Frustrating spins 1/2 on a centred wheel with 10 spokes

All 11 sites have spin s = 1/2. H = Σ J Sᵢ·Sⱼ over 20 bonds:
J = 3 on 2–3, 3–4, 7–8, 8–9
J = 1 on 1–11, 2–11, 4–11, 5–11, 6–11, 7–11, 9–11, 10–11
J = x on 1–2, 1–10, 3–11, 4–5, 5–6, 6–7, 8–11, 9–10
As x rises from 0, bound the first point x* at which the ground state's total spin changes.

Bounds are rounded outwards (lower ones down, upper ones up), and the intercepts and slopes of the states' lines are rounded up. Percentages come from the printed bounds.

Write H = A + xB. For x ≤ 0, Lieb–Mattis applies to the sublattices {1,2,4,5,6,7,9,10} and {3,8,11}, of spins 8×1/2 = 4 and 3×1/2 = 3/2, so S = 5/2. Let E be the lowest energy with S = 5/2, and F that of the other 5 sectors. Certified diagonalization (<0.1 s) gives, at x = 0:
S | multiplets | energy ≥ | slope ⟨B⟩ ≤
1/2 | 132 | −7.355 | −1.128
3/2 | 165 | −7.792 | 0.184
5/2 | 110 | −8.265 | 1.517
7/2 | 44 | −4.738 | 1.602
9/2 | 10 | −0.154 | 1.863
11/2 | 1 | 4.999 | 2.001

Split B into solvable pieces, with S(…) summing spins:
  0.5 S₁·S(2,10) ≥ −0.5×(1/2)×(1 + 1) = −0.5; likewise S₅·S(4,6), S₆·S(5,7) and S₁₀·S(1,9)
  S₁₁·S(3,8) ≥ −(1/2)×(1 + 1) = −1
  0.5 S₁·S₂ ≥ −0.5×(1/2)×(1/2 + 1) = −0.375; likewise S₄·S₅, S₆·S₇ and S₉·S₁₀
Pairs in several pieces get their full J: 2×0.5 = 1 on 1–2, 1–10 (and pairs equivalent by symmetry). So B ≥ −4×0.5 − 1 − 4×0.375 = −4.5. By Weyl, F ≥ −7.792 − 4.5x while E's state at x = 0 gives E ≤ −8.264 + 1.517x, so x* ≥ 0.472/6.017 ≥ 0.0784.

E and F are concave, so they lie above their chords and below their states' lines ⟨A⟩ + x⟨B⟩. The spin holds while one of E's lines is under F's chords, and has changed once one of F's lines is under E's chords. A coarse scan first finds the spin changed at x = 0.5, so start there.
x = 0.5: E ≥ −7.541 with line −8.224 + 1.368x, and F ≥ −8.041 (S = 1/2) with line −7.274 − 1.531x.
  −8.264 + 1.517x minus F's chord is −0.472 at 0 and 0.5355 at 0.5, so x* ≥ 0.5×0.472/1.0075 ≥ 0.234.
  −7.274 − 1.531x minus E's chord is 0.991 at 0 and −0.4985 at 0.5, so x* ≤ 0.5×0.991/1.4895 ≤ 0.333.
x = 0.3: E ≥ −7.822 with line −8.251 + 1.436x, and F ≥ −7.796 (S = 3/2) with line −7.753 − 0.14x.
  [0, 0.3] is safe: at worst, at 0.3, −7.820 < −7.796.
  −8.251 + 1.436x minus F's chord is −0.0242 at 0.3 and 0.508 at 0.5, so x* ≥ 0.3 + 0.2×0.0242/0.5322 ≥ 0.3090.
  −7.753 − 0.14x minus E's chord is 0.027 at 0.3 and −0.282 at 0.5, so x* ≤ 0.3 + 0.2×0.027/0.309 ≤ 0.3175.
x = 0.32: E ≥ −7.7925 with line −8.2497 + 1.4291x, and F ≥ −7.7989 (S = 3/2) with line −7.75 − 0.1525x.
  −8.2497 + 1.4291x minus F's chord is −0.02497 at 0.3 and 0.006512 at 0.32, so x* ≥ 0.3 + 0.02×0.02497/0.031482 ≥ 0.3158.
  −7.75 − 0.1525x minus E's chord is 0.02625 at 0.3 and −0.0063 at 0.32, so x* ≤ 0.3 + 0.02×0.02625/0.03255 ≤ 0.3162.

So 0.3158 ≤ x* ≤ 0.3162. The width is 0.13% of the lower end, and Weyl's bound reached 25% of that end. To first order in x, S = 1/2 would cross at (−7.355 + 8.265)/(1.517 + 1.128) ≈ 0.344. Classical spins start to cant near 0.285. Further diagonalization finds a ground state with S = 3/2 at x = 0.317; S = 1/2 at x = 0.5, 1, 1.5, 2, 3, 5 and 10.